Bounds on the magnetization curve of the spin-1 Heisenberg antiferromagnet on the bond-decorated dice lattice, J = (1, 2/3)

Spins 1 sit on the infinite dice lattice with an extra site on every bond. Its 2D cell has nine sites (A, B1, B2, C1 to C6), and C1(1,0) is C1 shifted by (1,0) cells. Each cell's twelve bonds form two symmetry classes:
class 1, J₁ = 1: B1–C1, B1–C2, B1–C3, B2–C4, B2–C5, B2–C6 (making three-arm stars)
class 2, J₂ = 2/3: A–C1(1,0), A–C2, A–C3(0,1), A–C4, A–C5(1,−1), A–C6(1,0) (making six-arm stars)
H = Σ J Sᵢ·Sⱼ − h Σ Sᶻᵢ counts each bond once, with ħ = 1. Bound the ground-state energy per site e at every h ≥ 0, and the field h* at which all spins become polarized.

Decimal bounds and ranges are rounded outwards (lower ends down, upper ends up). Gaps and the trial energy's size come from the rounded bounds.

Let c₁, c₂ be the mean of ⟨S·S⟩ over each class, and m that of ⟨Sᶻ⟩, which by site letter is m = (1/9)m(A) + (2/9)m(B) + (2/3)m(C). Then e = (2/3)c₁ + (4/9)c₂ − hm. A piece with total spin T has Tᶻ ≤ T, so any rising line under its levels, plotted against T, is an operator inequality in Tᶻ. Averaged over the piece's symmetry copies, it holds for these means in any state. S₁, S₂, … are a piece's spins as listed, and a sum of spins shares its letter with its quantum number.

The bond B1–C1 has levels −2, −1, 1 at T = 0, 1, 2, so c₁ ≥ max[−2, m(B) + m(C) − 2, 2m(B) + 2m(C) − 3].
The bond A–C1(1,0) likewise gives c₂ ≥ max[−2, m(A) + m(C) − 2, 2m(A) + 2m(C) − 3].
(a) On the six-arm star {A, C2, C4, C1(1,0), C3(0,1), C6(1,0), C5(1,−1)}, K = S₂+…+S₇ and T = S₁+K give S₁·K = (1/2)T(T+1) − (1/2)K(K+1) − 1. Its lowest level for each T is −2, −3, −4, −5, −6, −7, −1, 6 at T = 0, 1, 2, 3, 4, 5, 6, 7, and Tᶻ averages to m(A) + 6m(C). So
  6c₂ ≥ max[−7, 6m(A) + 36m(C) − 37, 7m(A) + 42m(C) − 43].
(b) On the three-arm star {B1, C1, C2, C3}, K = S₂+S₃+S₄ and T = S₁+K give S₁·K = (1/2)T(T+1) − (1/2)K(K+1) − 1. Its lowest level for each T is −2, −3, −4, −1, 3 at T = 0, 1, 2, 3, 4, and Tᶻ averages to m(B) + 3m(C). So
  3c₁ ≥ max[−4, 3m(B) + 9m(C) − 10, 4m(B) + 12m(C) − 13].

Minimizing e under these, with c₁ ≤ 1, c₂ ≤ 1, |m(A)| ≤ 1, |m(B)| ≤ 1 and |m(C)| ≤ 1, gives a broken line:
h | optimal c₁, c₂ | optimal m(A), m(B), m(C) | e ≥
0 to 3 | −4/3, −7/6 | 1/6, 0, 2/3 | −38/27 − (25/54)h
3 to 24/7 | −1, −7/6 | 1/6, 1/3, 2/3 | −32/27 − (29/54)h
24/7 to 4 | −1/3, −7/6 | 0, 1/2, 5/6 | −20/27 − (2/3)h
4 to 11/2 | −1/3, −1 | 1/6, 1/2, 5/6 | −2/3 − (37/54)h
11/2 to 52/9 | 1/3, −1/6 | 1/2, 3/4, 11/12 | 4/27 − (5/6)h
above 52/9 | 1, 1 | 1, 1, 1 | 10/9 − h
As e is concave in h, and its slope is at least −1, only the corners need proof, each by a positive combination of the inequalities. For example:
  h = 0: e = (4/9)c₂ + (2/3)c₁ ≥ −14/27 − 8/9 = −38/27
  h = 4: e = (2/9)(c₁ − 2m(B) − 2m(C)) + (16/45)(c₂ − m(A) − m(C)) + (4/45)(c₂ − m(A) − 6m(C)) + (4/9)(c₁ − m(B) − 3m(C)) ≥ −2/3 − 32/45 − 74/135 − 40/27 = −92/27
  h = 52/9: e = (16/27)(c₁ − 2m(B) − 2m(C)) + (4/27)(c₂ − 2m(A) − 2m(C)) + (4/81)(6c₂ − 7m(A) − 42m(C)) + (2/81)(3c₁ − 4m(B) − 12m(C)) ≥ −16/9 − 4/9 − 172/81 − 26/81 = −14/3

Trial states give upper bounds. In the cone state the spins have azimuth 0° at A, 0° at B1, 0° at B2, 180° at C1, 180° at C2, 180° at C3, 180° at C4, 180° at C5, 180° at C6 in every cell, and one polar angle θ. So e ≤ −(10/9) sin²θ + (10/9) cos²θ − h cos θ, which is least at cos θ = (9/40)h, up to 1.
State 1 has A, B1 and B2 down and the rest up: c₁ = −1, c₂ = −1 and m = 1/3, so e ≤ −10/9 − (1/3)h.
State 2 has A down and the rest up: c₁ = 1, c₂ = −1 and m = 7/9, so e ≤ 2/9 − (7/9)h.
State 3 has all spins up: c₁ = 1, c₂ = 1 and m = 1, so e ≤ 10/9 − h.

The pieces are added one at a time below. Gaps are relative to 1.111, the size of the trial energy at h = 0. The last column is what the inequalities allow once e is at most the trial energy, before that is rounded.
h | e ≥ from bonds | with (a) | with (b) | e ≤ | gap | m over its saturated value
0 | −2.223 | −1.852 | −1.408 | −1.111 (state 1) | 27% | ≤ 0.56
1 | −2.556 | −2.223 | −1.871 | −1.444 (state 1) | 38% | 0.03 to 0.66
2 | −2.889 | −2.593 | −2.334 | −1.777 (state 1) | 50% | 0.18 to 0.76
3 | −3.223 | −2.963 | −2.797 | −2.123 (cone) | 61% | 0.23 to 0.92
4 | −3.778 | −3.556 | −3.408 | −2.911 (cone) | 45% | 0.37 to 0.99
5 | −4.445 | −4.167 | −4.093 | −3.888 (state 3) | 18% | 0.54 to 1.00

Above h = 52/9 the lower bound equals the polarized state's energy, so h* ≤ 52/9. The cone is lower than that state up to h = 40/9. Small tilts εu, with u = 7, 3, 3, −2, −2, −2, −2, −2, −2 on A, B1, B2, C1, C2, C3, C4, C5, C6, do better. As Σ(uᵢ − uⱼ)² is 150 and 486 by class, they change a cell's energy by ε²/2 times hΣSᵢuᵢ² − ΣJSᵢSⱼ(uᵢ − uⱼ)² = 91h − 474, which is negative for h < 474/91. So 5.208 ≤ h* ≤ 5.778.